Lehmann's bounds on three ¹Σ⁺ levels of BHeH⁶⁺ (line, R = 1 bohr)

Two electrons move in the continuum around fixed nuclei: He, B and H lie on a line in that order, with spacing R, where R = 1. In atomic units Ĥ = h₁ + h₂ + 1/r₁₂, with h = −∇²/2 − 2/r_He − 5/r_B − 1/r_H. Energies omit the nuclear repulsion, 5/1 + 10/1 + 2/2 = 16. The point group is C∞v, of whose rotations about the z axis only multiples of 45° are used to sort the states. In the sector ¹Σ⁺ (totally symmetric), the levels are E₀ ≤ E₁ ≤ …, with each multiplet counted once. Enclose the lowest few together.

Energy bounds are rounded outwards (lower ones and ρ down, upper ones up), and certified gaps are rounded up. Heights above E₀ and their percentages come from the printed bounds.

The states of h below −2.6 are counted by the eigenvalues above 1 of its Birman–Schwinger kernel. Expanding that in 1518 Sturmians, with a bound on the rest, shows that eigenvalue number 15 is at most 0.947, so there are only 14: 6×σ + 3×π + δ. Gaussian orbitals |i⟩ approximate those, and 6×σ + 3×π + δ more, marked °, allow for correlation. Bounds on their residuals prove h ≥ Σ eᵢ|i⟩⟨i| − 2.6(1 − P), where P projects on all 28. These are the main ones used below, with their radius about the centre of charge, their mean inverse distance from each kind of centre (which shows where they sit) and their e:

orbital | √⟨r²⟩ | ⟨1/r_He⟩ | ⟨1/r_B⟩ | ⟨1/r_H⟩ | e
1σ | 0.366 | 1.01 | 4.99 | 0.99 | −15.511
2σ | 0.926 | 2.24 | 1.31 | 0.65 | −7.263
3σ | 1.15 | 0.67 | 1.40 | 1.58 | −5.733
4σ | 1.3 | 1.14 | 1.00 | 0.81 | −4.004
5σ | 1.8 | 0.87 | 0.78 | 0.60 | −3.325
6σ | 2.2 | 0.46 | 0.74 | 0.73 | −2.819
7σ° | 1.6 | 1.53 | 1.06 | 0.77 | −1.987

Without repulsion a configuration has its bare energy, the sum of its e. A state with an electron outside P is only known to lie above −15.511 − 2.6 = −18.111, a ceiling on every bound from these orbitals. Bazley's projection restores part of the repulsion: by Cauchy–Schwarz, 1/r₁₂ is at least the operator that is (Q r₁₂ Q)⁻¹ on a set Q of configurations and 0 elsewhere, so that replacement lowers every level.

Alone in Q, a configuration is lifted by 1/⟨r₁₂⟩, which is less than its true ⟨1/r₁₂⟩, while the others stay at their bare energies. The lowest few are:

sector | configuration | bare | ⟨r₁₂⟩ | bare + 1/⟨r₁₂⟩ | ⟨1/r₁₂⟩
¹Σ⁺ | (1σ)² | −15.511 − 15.511 = −31.022 | 0.4387 | −28.74 | 3.12
¹Σ⁺ | 1σ 2σ | −15.511 − 7.263 = −22.774 | 0.9674 | −21.74 | 1.33
¹Σ⁺ | 1σ 3σ | −15.511 − 5.733 = −21.244 | 1.040 | −20.28 | 1.34
¹Σ⁺ | 1σ 4σ | −15.511 − 4.004 = −19.515 | 1.278 | −18.73 | 0.991
¹Σ⁺ | 1σ 5σ | −15.511 − 3.325 = −18.836 | 1.787 | −18.28 | 0.788
¹Σ⁺ | 1σ 6σ | −15.511 − 2.819 = −18.330 | 2.067 | −17.85 | 0.707
¹Σ⁺ | 1σ 7σ° | −15.511 − 1.987 = −17.498 | 1.481 | −16.82 | 0.986

That projection supplies a ρ ≤ Eₙ. Take the lowest n Ritz functions ψ of K correlated Gaussians, with upper bounds λ and residuals r = (Ĥ − λ)ψ. If their matrix of (Ĥ − x)(Ĥ − ρ) has k negative eigenvalues, then at least k levels lie between x and ρ, so Eₙ₋ₖ > x. That is Lehmann's bound. Even with half its kinetic energy, h is certified to stay above −30. So with T the electrons' kinetic energy and any s > 0, Ĥ + c ≥ (T + s)/2 for c = 60 + s/2. Dividing the product by Ĥ + c gives a weighted bound, in which (ρ + c)μ takes the place of ‖r‖² when x is near λ, for a certified μ ≥ 2⟨r|(T + s)⁻¹|r⟩. For comparison, "one by one" estimates the gap from applying that to single functions from the top down, each taking as its ρ the better of the result for the level above and Bazley's bound on it.

¹Σ⁺ has 12·13/2 (σ⊗σ) + 6·7/2 (π⊗π) + 2·3/2 (δ⊗δ) = 102 configurations. With Q made from the lowest orbitals:

orbitals | size of Q | E₀ ≥ | E₁ ≥ | E₂ ≥ | E₃ ≥
1 | 1 | −28.743 | −22.774 | −21.244 | −19.515
2 | 3 | −28.716 | −21.717 | −21.244 | −19.515
3 | 6 | −28.659 | −21.715 | −20.235 | −19.515
5 | 7 | −28.653 | −21.714 | −20.231 | −19.515
8 | 13 | −28.642 | −21.701 | −20.226 | −18.836
14 | 28 | −28.615 | −21.659 | −20.182 | −18.710
21 | 61 | −28.586 | −21.600 | −20.167 | −18.652
28 | 102 | −28.300 | −21.549 | −20.044 | −18.620

Take n = 3, ρ = −18.62, s = 20 and c = 70. In brackets is each Ritz value's gap to its weighted lower bound, with both rounded outwards:

K | λ₀ | λ₁ | λ₂ | seconds
12 | −27.994 (1.428) | −21.282 (7.403) | −19.742 (6.793) | 0.5
24 | −28.033 (0.278) | −21.474 (2.225) | −19.927 (2.619) | 1.1
48 | −28.052 (0.045) | −21.502 (0.251) | −19.981 (0.534) | 2.8
96 | −28.0558 (0.0044) | −21.507 (0.029) | −19.988 (0.066) | 7.8
192 | −28.05608 (0.00051) | −21.5086 (0.0025) | −19.9887 (0.0078) | 25
384 | −28.056112 (0.000059) | −21.50866 (0.00045) | −19.98883 (0.00098) | 99

At K = 384, the certified gaps compare with the estimates from the matrix's diagonal alone:

level | ‖r‖²/(ρ − λ) | unweighted gap | μ(ρ + c)/(ρ − λ) | weighted gap | one by one
E₀ | 3.15/9.436112 ≈ 0.33 | 0.34 | 1.08×10⁻⁵·51.38/9.436112 ≈ 5.9×10⁻⁵ | 0.000059 | 8.0×10⁻⁵
E₁ | 2.96/2.88866 ≈ 1.0 | 1.1 | 2.49×10⁻⁵·51.38/2.88866 ≈ 0.00044 | 0.00045 | 0.00082
E₂ | 3.45/1.36883 ≈ 2.5 | 2.6 | 2.60×10⁻⁵·51.38/1.36883 ≈ 0.00098 | 0.00098 | 0.00098

level | leading configurations (uncertified) | best enclosure | height above E₀
E₀ | (1σ)² 98% | [−28.056171, −28.056112] | —
E₁ | 1σ 2σ 98% | [−21.50911, −21.50866] | [6.547002, 6.547511] (±0.0039%)
E₂ | 1σ 3σ 96% | [−19.98981, −19.98883] | [8.066302, 8.067341] (±0.0064%)